Squares of differential operators for a quartic dispersion

(a) On the line, with p = −i d/dx, let H = p⁴ + 4px²p + 4x⁴ + (1/2)x². Enclose E₀, the infimum of ⟨H⟩.
(b) As in (a), with H = p⁴ + 4px²p + 4x⁴ + x².
(c) As in (a), with H = p⁴ + 4px²p + 4x⁴ + 6x².

Bounds are rounded outwards (lower ones down, upper ones up). Gaps and percentages come from the rounded numbers as printed.

(a) H is real, so take ψ real. Products are reduced by parts: ∫fψψ′ = −½∫f′ψ², ∫fψ′ψ″ = −½∫f′ψ′² and ∫fψψ″ = ∫(½f″ψ² − fψ′²).

The squares
  ‖ψ″ − 2x²ψ + (7/5)ψ‖² = ⟨p⁴ + 4px²p − (14/5)p² + 4x⁴ − (28/5)x² − 51/25⟩
  (14/5)‖ψ′ + (41/28)xψ‖² = ⟨(14/5)p² + (1681/280)x² − 41/10⟩
  (27/280)‖xψ‖² = ⟨(27/280)x²⟩
add up to ⟨H − 307/50⟩, so E₀ ≥ 307/50 = 6.14.

The state e^(−3x²/4) has ⟨p⁴⟩ = 27/16, ⟨px²p⟩ = 3/4, ⟨x⁴⟩ = 1/3 and ⟨x²⟩ = 1/3, so E₀ ≤ 27/16 + 3 + 4/3 + 1/6 = 99/16 < 6.188.

So 6.140 ≤ E₀ ≤ 6.188, a gap of 1.1% of the height above the least value of H's Weyl symbol (4.18). Numerically (uncertified) E₀ ≈ 6.1755. On the same scale the lower bound misses it by 0.85%, and the upper by 0.30%.

(b) The squares
  ‖ψ″ − 2x²ψ + (3/2)ψ‖² = ⟨p⁴ + 4px²p − 3p² + 4x⁴ − 6x² − 7/4⟩
  3‖ψ′ + (3/2)xψ‖² = ⟨3p² + (27/4)x² − 9/2⟩
  (1/4)‖xψ‖² = ⟨(1/4)x²⟩
add up to ⟨H − 25/4⟩, so E₀ ≥ 25/4 = 6.25.

The state e^(−3x²/4) has ⟨p⁴⟩ = 27/16, ⟨px²p⟩ = 3/4, ⟨x⁴⟩ = 1/3 and ⟨x²⟩ = 1/3, so E₀ ≤ 27/16 + 3 + 4/3 + 1/3 = 305/48 < 6.3542.

So 6.2500 ≤ E₀ ≤ 6.3542, a gap of 2.4% of the height above the least value of H's Weyl symbol (4.35). Numerically (uncertified) E₀ ≈ 6.34849. On the same scale the lower bound misses it by 2.3%, and the upper by 0.13%.

(c) The squares
  ‖ψ″ − 2x²ψ + (3/2)ψ‖² = ⟨p⁴ + 4px²p − 3p² + 4x⁴ − 6x² − 7/4⟩
  3‖ψ′ + 2xψ‖² = ⟨3p² + 12x² − 6⟩
add up to ⟨H − 31/4⟩, so E₀ ≥ 31/4 = 7.75.

The state e^(−5x²/6) has ⟨p⁴⟩ = 25/12, ⟨px²p⟩ = 3/4, ⟨x⁴⟩ = 27/100 and ⟨x²⟩ = 3/10, so E₀ ≤ 25/12 + 3 + 27/25 + 9/5 = 2389/300 < 7.9634.

So 7.7500 ≤ E₀ ≤ 7.9634, a gap of 3.6% of the height above the least value of H's Weyl symbol (5.96). Numerically (uncertified) E₀ ≈ 7.96157. On the same scale the lower bound misses it by 3.5%, and the upper by 0.031%.